Glauber dynamics of the Ising model with mixed couplings in a field on the two-leg ladder

Every site of the two-leg ladder (each site has 2 leg bonds and 1 rung bond) has a spin + or −. A configuration's weight has a factor 3 per leg bond with equal spins, 1/2 per rung bond with equal spins and 5 per +. At rate 1 each site is redrawn given the rest. Bound the generator's least nonzero decay rate Δ, for all large periodic systems whose length is a multiple of 6 cells.

All bounds and ranges are rounded outwards (lower limits down, upper ones up). The percentage width comes from the printed bounds.

Dobrushin's bound. A one-site difference between two coupled copies heals at rate 1. It spreads to a neighbour no faster than its influence, the total variation by which it changes that neighbour's law. So Δ ≥ 1 − Σ influence. Throughout, outside neighbours are treated as independent, even if shared or adjacent, which only adds cases. A site's law, as one neighbour (the partner) changes, with one row for each value of its odds:
other neighbours | odds +:− without the partner | P(+) if the partner is +, − | influence
leg bond:
leg +, rung + | 15:2 | 45/47, 5/7 | 80/329
leg +, rung − | 30:1 | 90/91, 10/11 | 80/1001
leg −, rung + | 5:6 | 5/7, 5/23 | 80/161
leg −, rung − | 10:3 | 10/11, 10/19 | 80/209
rung bond:
leg ++ | 45:1 | 45/47, 90/91 | 135/4277
leg +− | 5:1 | 5/7, 10/11 | 15/77
leg −− | 5:9 | 5/23, 10/19 | 135/437
Here 1 − (2·80/161 + 1·135/437) is about −0.30, so it fails.

Pairs. Minus the generator is a sum H of projectors hₓ = 1 − (conditional average over site x), which commute unless adjacent, so H² ≥ H + Σ{h,h′} over bonds. Also {h,h′} ≥ −c(h + h′), with c the two sites' maximal correlation given the rest. The largest distinct values:
bond | their odds without each other | joint weights | c²
leg | 5:6, 5:6 | [[25,10], [10,36]] | 800²/(35·46·35·46) = 6400/25921
rung | 5:9, 5:9 | [[25,90], [90,81]] | 6075²/(115·171·115·171) = 18225/190969
So the largest c on each bond equals the largest influence, and this gains nothing on Dobrushin.

The coefficient of h may depend on the other sites, which h leaves alone. An exact check shows {h,h′} + ah + a′h′ ≥ 0 with these a, listed by the site's odds without its partner, for partner +, −:
leg bond: 15:2 → 0.445, 0.125; 30:1 → 0.408, −0.022; 5:6 → 0.635, 0.39; 10:3 → 0.486, 0.268
rung bond: 45:1 → 0.031, 0.105; 5:1 → 0.162, 0.458; 5:9 → 0.141, 0.387
Over its bonds, a site's a add up to 2·0.445 + 0.031 = 0.921 amid leg ++, rung +; 0.125 + 0.635 + 0.162 = 0.922 amid leg +−, rung +; 2·0.408 + 0.105 = 0.921 amid leg ++, rung −; −0.022 + 0.486 + 0.458 = 0.922 amid leg +−, rung −; 2·0.39 + 0.141 = 0.921 amid leg −−, rung +; 2·0.268 + 0.387 = 0.923 amid leg −−, rung −. The largest possible sum is 0.923, so Δ ≥ 0.077.

Clusters. A semidefinite program shares the products in H² among the bonds and the connected sets of k sites, so that each set's Σb{h,h′} + Σah is ≥ 0 for every boundary. Then Δ ≥ 1 − Σa, summed over the sets that contain a site.
k | shapes | boundary cases | Δ ≥ (each a constant) | Δ ≥ (each a depends on the neighbours) | unknowns in the latter | seconds
2 | 2 | 16 | fails (≈ −0.30) | 0.0796 | 14 | 0.02
3 | 2 | 60 | fails (≈ −0.13) | 0.220 | 55 | 0.1
4 | 5 | 173 | 0.0383 | 0.286 | 125 | 1
5 | 6 | 482 | 0.126 | 0.324 | 264 | 25
Without the positive products of non-neighbours, k = 5 gives 0.162.

Upper bound. Δ ≤ ⟨H²⟩/⟨H⟩ for any test function. Take Σεₓuₓ, with u = 1, −1 on +, − and ε changing sign across rung bonds only. With dₓ = hₓuₓ, the ratio is 1 + 2Σ_bonds Re(ε*ε′)⟨dd′⟩/Σ_sites |ε|²⟨d²⟩. Each average lies between its extremes over all boundary conditions of a surrounding patch:
patch | ⟨d²⟩ | ⟨dd′⟩ leg | ⟨dd′⟩ rung | Δ ≤
6 sites (0.01 s) | 0.17 to 0.526 | −0.162 to −0.022 | 0.0099 to 0.0417 | 0.898
10 sites (0.02 s) | 0.22 to 0.342 | −0.0937 to −0.0486 | 0.0115 to 0.0188 | 0.683
14 sites (0.03 s) | 0.237 to 0.277 | −0.0745 to −0.0598 | 0.012 to 0.014 | 0.525
20 sites (0.5 s) | 0.243 to 0.25 | −0.0686 to −0.0654 | 0.0121 to 0.0126 | 0.429
Per cell, the last is 1 + (−4·0.0654 − 2·0.0121)/(2·0.25). So 0.324 ≤ Δ ≤ 0.429, a width of 24% of the upper bound.